The best shape of cluster for the two-orbital Kanamori model on the square lattice at n = 2

Spin-½ electrons move on an infinite two-dimensional lattice. Each site i also has a second orbital, labelled i′. The bond vectors, in the lattice basis, are (1,0), (0,1). Each site has four bonds.

  H = Σ_bonds [−t T_ij − t′ T_i′j′] + Σ_sites [(U/2) q_i² + (U₂/2) q_i′² + U′ q_i q_i′ − J_H(2 S_i·S_i′ + (1/2) q_i q_i′ − P_ii′)],

with T_ij = Σ_σ (c†_iσ c_jσ + h.c.), q_i = n_i − 1, S_i the spin at i and P_ij = c†_i↑ c†_i↓ c_j↓ c_j↑ + h.c. Here t = 1, t′ = 0.5, U = 4, U₂ = 4, U′ = 2 and J_H = 1. There are n = 2 electrons per site, and e is the ground-state energy per site.

Which of these clusters of four sites gives the highest lower bound on e? Sites are named by position, so 10 is the site at (1,0).
  (a) 01 02 10 11
  (b) 00 01 02 11
  (c) 00 01 10 11

Bounds are rounded outwards (lower ones down, upper ones up). Gaps come from the printed numbers.

Averaging a ground state over the lattice's symmetries keeps its energy and gives equivalent terms equal means. So if a cluster operator h has the same total coefficient, for each type of term, as one cell of H, then e = ⟨h⟩, which is at least the lowest level λ of h over all sectors of particle number and Sᶻ. Particle–hole symmetry makes a chemical potential unnecessary. A cluster's means refer to the lowest state of h, or to a mixture if there are several. A cell has two bonds, so with the sites numbered as listed, equal weights are:
cluster | bonds | shape | weight of a bond | of a site
(a) | 12 14 34 | path | 2/3 | 1/4
(b) | 12 23 24 | star | 2/3 | 1/4
(c) | 12 13 24 34 | 4-ring | 1/2 | 1/4

Upper bounds come from trial states. Uncorrelated sites, filled at random so as to minimize just the on-site terms, have energy −0.5. A Hartree–Fock state in a doubled cell (local spins up to 0.46 per orbital, hardly any net spin) gives e ≤ −1.3672. Separate strips holding 4/5 of the bonds, in matrix-product states of bond dimension 50, give e ≤ −1.1303. A gap is the distance from a lower bound to −1.3672, relative to the energy −0.5 + 1.3672 = 0.8672 gained over the uncorrelated sites.

N lists the particle numbers in one optimal mixture, with uncertified probabilities.
cluster | equal weights | optimized weights | gap | N | seconds
(a) | −3.0481 | −2.7606 | 161% | 8 | 9
(b) | −2.6273 | −2.1961 | 96% | 8 | 17
(c) | −2.2012 | −2.2012 | 96% | 8 | 3

Cluster (b) is best after optimization, while with equal weights (c) is best. More bonds do not settle it: (c) has 4, against 3 in (b). Reweighting helps (b) most, by 0.4312.

The weights of (a) round to
  h = −(T_12 + T_34)/2 − T_14 − 0.5(T_1′2′ + T_3′4′)/2 − 0.5 T_1′4′ + 0.89(P_11′ + P_44′)/2 + 0.11(P_22′ + P_33′)/2 − 1.85(S_1·S_1′ + S_4·S_4′)/2 − 0.15(S_2·S_2′ + S_3·S_3′)/2 + 1.79(q_1² + q_4²)/2 + 0.21(q_2² + q_3²)/2 + 1.82(q_1′² + q_4′²)/2 + 0.18(q_2′² + q_3′²)/2 + 1.32(q_1 q_1′ + q_4 q_4′)/2 + 0.18(q_2 q_2′ + q_3 q_3′)/2.
With 0, 1, 2, … electrons the lowest levels are about 5.50, 2.84, 0.80, −0.76, −1.83, −2.19, −2.48, −2.64, −2.761, −2.64, −2.48, −2.19, −1.83, −0.76, 0.80, 2.84, 5.50. The proved minimum gives e ≥ −2.7606.

For (b), h is the sum over rows of the coefficient times the average of the operators.
operators | equal share | mean at equal shares (uncertified) | optimized coefficient, rounded
q_i², total 2:
  q_1², q_3², q_4² | 3/4 | 0.19 | 0.01
  q_2² | 1/4 | 0.40 | 1.99
q_i′², total 2:
  q_1′², q_3′², q_4′² | 3/4 | 0.12 | 0.31
  q_2′² | 1/4 | 0.29 | 1.69
q_i q_i′, total 1.5:
  q_1 q_1′, q_3 q_3′, q_4 q_4′ | 3/4 | −0.01 | 0.31
  q_2 q_2′ | 1/4 | −0.03 | 1.19
S_i·S_i′, total −2:
  S_1·S_1′, S_3·S_3′, S_4·S_4′ | 3/4 | 0.16 | 0
  S_2·S_2′ | 1/4 | 0.05 | −2
P_ii′, total 1:
  P_11′, P_33′, P_44′ | 3/4 | −0.01 | 0.03
  P_22′ | 1/4 | −0.01 | 0.97
The terms that leave no choice add −2(T_12 + T_23 + T_24)/3 − (T_1′2′ + T_2′3′ + T_2′4′)/3.
The levels are about 5.50, 1.93, −0.49, −1.37, −1.91, −2.05, −2.192, −2.195, −2.197, −2.195, −2.192, −2.05, −1.91, −1.37, −0.49, 1.93, 5.50. The proved minimum gives e ≥ −2.1973. A separate certificate, not shown, has less rounded coefficients, and its own minimum over all particle numbers gives −2.1961. Equal weights let ⟨q_2²⟩ exceed ⟨q_1²⟩ by 0.21, and the optimum brings both to about 0.29.

The gap 0.8289 of (b) splits among the terms of H by the difference of their uncertified means:
term | coefficient per site | mean in the bound | in the best trial state | part of the gap
T_ij | −2 | 1.0035 | 0.5817 | 0.844
T_i′j′ | −1 | 0.8575 | 0.3743 | 0.483
q_i² | 2 | 0.2850 | 0.1928 | −0.184
q_i′² | 2 | 0.1876 | 0.0735 | −0.228
q_i q_i′ | 1.5 | −0.0283 | 0.0000 | 0.042
S_i·S_i′ | −2 | 0.1082 | 0.1810 | −0.146
P_ii′ | 1 | −0.0180 | 0.0000 | 0.018

Two shapes can share H, each adding its own λ. Pairing (b) with (c) gives −2.1710. No other pair was tried.

Result: −2.1710 ≤ e ≤ −1.3672, a gap of 93%. The lower bound comes from pairing (b) with (c), by a separate certificate that is not shown.

With U, U₂, U′ and J_H tripled, the optimized bounds become (a) −2.3487, (b) −2.1079 and (c) −2.2809, so the lead is unchanged.